Smearing bounds for a quantum plasma of two species

Point charges Z fill space on a rigid background of charge density −3/(4πr_s³), with Coulomb forces, in Hartree units. We bound the ground-state energy per particle, ε, at r_s = 0.1, 0.3, 1.5 and 15.

Species | Fixed share | Z | Mass | Statistics
A | 0.9 | 1 | 1 | Fermi, four flavours
B | 0.1 | 3 | 8 | Bose

Bounds are rounded outwards (lower ones down, upper ones up) unless marked "about", and each species' trial energy is rounded up. Gaps come from the printed numbers.

Following Lieb and Narnhofer, smear each charge over a radius R, with a share Q(y) of it within yR. By Newton's theorem that lowers the repulsion, and with the self-energies Z²α/R added the electrostatic energy is positive. Here α = (1 + ∫₀¹Q²/y² dy)/2. The background costs ZβR²/(2r_s³) more, with β = ∫₀¹y² dQ. The best R = r_s∛(Zα/β) bounds the potential energy by −cZ^(5/3)/r_s, where c = (3/2)∛(α²β).

(a) The density ∝ (1 + y³)/y has Q = (5/7)y² + (2/7)y⁵, so Q²/y² = (25/49)y² + (20/49)y⁵ + (4/49)y⁸. Then 2α = 1 + 25/147 + 10/147 + 4/441 = 550/441, and β = 5/14 + 10/49 = 55/98. So ∛(α/β) = 1.036 and c ≤ 0.9031.

(b) The density ∝ y(1 + 3y)(1 − y⁵) has Q = (45/79)y⁴ + (108/79)y⁵ − (20/79)y⁹ − (54/79)y¹⁰, so Q²/y² = (2025/6241)y⁶ + (9720/6241)y⁷ + (11664/6241)y⁸ − (1800/6241)y¹¹ − (9180/6241)y¹² − (11664/6241)y¹³ + (400/6241)y¹⁶ + (2160/6241)y¹⁷ + (2916/6241)y¹⁸. Then 2α = 1 + 2025/43687 + 1215/6241 + 1296/6241 − 150/6241 − 9180/81133 − 5832/43687 + 400/106097 + 120/6241 + 2916/118579 = 224826825/183441713, and β = 30/79 + 540/553 − 180/869 − 45/79 = 3525/6083. So ∛(α/β) = 1.019 and c ≤ 0.9023.

(c) The density ∝ y²(1 + 4y²)(1 − y³) has Q = (56/69)y⁵ + (160/69)y⁷ − (35/69)y⁸ − (112/69)y¹⁰, so Q²/y² = (3136/4761)y⁸ + (17920/4761)y¹⁰ − (3920/4761)y¹¹ + (25600/4761)y¹² − (23744/4761)y¹³ + (1225/4761)y¹⁴ − (35840/4761)y¹⁵ + (7840/4761)y¹⁶ + (12544/4761)y¹⁸. Then 2α = 1 + 3136/42849 + 17920/52371 − 980/14283 + 25600/61893 − 1696/4761 + 245/14283 − 2240/4761 + 7840/80937 + 12544/90459 = 2347942900/1979152461, and β = 40/69 + 1120/621 − 28/69 − 280/207 = 388/621. So ∛(α/β) = 0.9828 and c ≤ 0.9053.

The uniform ball has α = β = 3/5 and c = 9/10, the best of these. Here ⟨Z^(5/3)⟩ = 0.9 + 0.1 × 6.24025 = 1.52403, which one radius for all would raise to ∛(⟨Z²⟩²⟨Z⟩) = ∛(1.8² × 1.2) = 1.57244. Ideal Fermi seas bound the kinetic energy by (0.9 × 0.574597)/r_s² = 0.517137/r_s². From above, fermions take the best of a Fermi sea, a polarized one and a polarized determinant of Gaussians on a bcc lattice while bosons take a Bogoliubov state or a bcc crystal of Gaussians. The species are either mixed but independent, or apart in neutral domains, and the table has each one's energy per particle.

r_s | 0.1 | 0.3 | 1.5 | 15
ε ≥, uniform balls of one radius | 37.56 | 1.028 | −0.7137 | −0.09205
ε ≥, (a) | 37.95 | 1.158 | −0.6878 | −0.08946
ε ≥, (b) | 37.96 | 1.162 | −0.6870 | −0.08938
ε ≥, (c) | 37.91 | 1.146 | −0.6900 | −0.08969
ε ≥, uniform balls with R ∝ ∛Z | 37.99 | 1.173 | −0.6846 | −0.08915
A mixed | 54.16 (sea) | 5.284 (sea) | 0.0352 (sea) | −0.03202 (crystal)
B mixed | −20.73 (crystal) | −8.938 (crystal) | −2.0979 (crystal) | −0.22684 (crystal)
ε ≤, mixed | 46.68 | 3.862 | −0.1781 | −0.05150
A apart | 65.98 (sea) | 6.523 (sea) | 0.0670 (sea) | −0.03405 (crystal)
B apart | −27.15 (crystal) | −13.045 (crystal) | −3.2254 (crystal) | −0.35690 (crystal)
ε ≤, apart | 56.67 | 4.567 | −0.2622 | −0.06633
best gap/(0.9⟨Z^(5/3)⟩/r_s) | 63% | 59% | 46% | 25%

With each species in its own neutral domain, the kinetic bound becomes about 0.626468/r_s², so ε ≥ 48.93 at r_s = 0.1. That exceeds the upper bound, so there they don't separate in that way.